Ground-state energy in 10 dimensions of matter with the softened repulsion 1/(r² + 1)⁷

Identical classical particles lie in 10 dimensions at mean density 1, with the pair energy v(r) = 1/(r² + 1)⁷. Bound e₀, the infimum of the energy per particle e over all periodic configurations, with any cell and any number of particles in it.

Bounds are rounded outwards (lower ones down, upper ones up). Gaps come from the printed bounds.

The potential is a mixture of Gaussians, v = ∫ exp(−τr²) dμ with dμ = τ⁶ exp(−τ) dτ/Γ(7). Each is positive and has a positive transform, so it contributes at least the larger of 0 and [(π/τ)⁵ − 1]/2. So split v at τ = π into the narrow part s and the wide part w, with ŵ(k) = ∫₀^π (π/τ)⁵ exp(−π²k²/τ) dμ. Poisson summation gives
e = b + ½ Σ n s(r) + ½ Σ m ŵ(k),
where n is the mean number of partners at distance r, m ≥ 0 is the Bragg intensity at |k| > 0 (1 for each reciprocal vector of a lattice), and transforms use exp(−2πik·x). Both sums are nonnegative, as in Onsager's argument, so e₀ ≥ b = [ŵ(0) − w(0)]/2 ≈ (0.348958 − 0.041159)/2, which rounds down to 0.153899.

Crystals, with both sums taken over all shells and their tails bounded:
crystal | first two r (n) | ½ Σ n s | first two k (m) | ½ Σ m ŵ | e, at most
D₁₀⁺ | 1.414 (180), 1.581 (512) | 0.01030 | 1.414 (180), 1.581 (512) | 0.00708 | 0.17128
D₁₀ | 1.32 (180), 1.866 (3380) | 0.019563 | 1.072 (20), 1.516 (180) | 0.015654 | 0.18912
D₁₀* | 1.072 (20), 1.516 (180) | 0.02724 | 1.32 (180), 1.866 (3380) | 0.01262 | 0.19376
A₁₀ | 1.254 (110), 1.774 (1980) | 0.023514 | 1.075 (22), 1.442 (110) | 0.017114 | 0.19453
A₁₀* | 1.075 (22), 1.442 (110) | 0.029733 | 1.254 (110), 1.774 (1980) | 0.014701 | 0.19834
ℤ¹⁰ | 1 (20), 1.414 (180) | 0.05194 | 1 (20), 1.414 (180) | 0.02827 | 0.23411

The sums can't both be small. For any radial Schwartz function g, Σ n g(r) − Σ m ĝ(k) = ĝ(0) − g(0), so g ≤ s and ĝ ≥ −ŵ give Cohn and Kumar's bound e₀ ≥ b + [ĝ(0) − g(0)]/2. One shell, the same in r and k, satisfies this identity for every cubic in x = πr² times e⁻ˣ if 2x² − 21x + 42 = 0 and n = m = eˣ/((2/5)x − 1). The larger root is x = 7.812, so r = 1.5769 and n = 1162. A cubic can thus gain at most (1162/2)(1.286×10⁻⁵ + 9.238×10⁻⁶), which rounds up to 0.0129. With x = πr² and y = πk², the transform takes x, x², x³ times e⁻ˣ to 5 − y, 30 − 12y + y², 210 − 126y + 21y² − y³ times e⁻ʸ. So
g = (−0.006731 + 0.001407x + 0.002067x² − 0.0002073x³) e⁻ˣ has
ĝ = (0.018781 − (9.12×10⁻⁵)y − 0.0022863y² + 0.0002073y³) e⁻ʸ.
Interval arithmetic proves both inequalities for this pair, which gains 0.012756: e₀ ≥ 0.1666.

Optimized polynomials, verified in the same way. Gaps are relative to the correlation energy, 0.04123, by which the upper bound undercuts the 0.21251 of uncorrelated particles. The shells (uncertified) are the first with a weight over 0.001 in the relaxed optimum, the cheapest n, m ≥ 0 that obey Poisson's formula to that degree. No configuration need have them.
degree | r (n) | k (m) | lower bound | gap | seconds
3 | 1.577 (1162) | 1.577 (1162) | 0.16674 | 11% | 0.07
7 | 1.521 (723), 2.152 (1.64×10⁴) | 1.521 (723), 2.152 (1.64×10⁴) | 0.16894 | 5.7% | 0.09
11 | 1.509 (649), 2.086 (10338) | 1.509 (649), 2.086 (10338) | 0.16940 | 4.6% | 0.1
19 | 1.505 (626), 2.062 (8640) | 1.505 (626), 2.062 (8640) | 0.16955 | 4.2% | 0.1
31 | 1.505 (624), 2.06 (8465) | 1.504 (624), 2.06 (8465) | 0.16956 | 4.2% | 0.3
So 0.16956 ≤ e₀ ≤ 0.17128.

On the D₁₀⁺ crystal, the slack n (s − g)/2 or m (ŵ + ĝ)/2 of the last g is shared as 34.8% at r = 1.414, 15.0% at r = 1.581, 2.1% at r = 2, 29.1% at k = 1.414, 13.4% at k = 1.581, 2.0% at k = 2 and 3.6% farther out.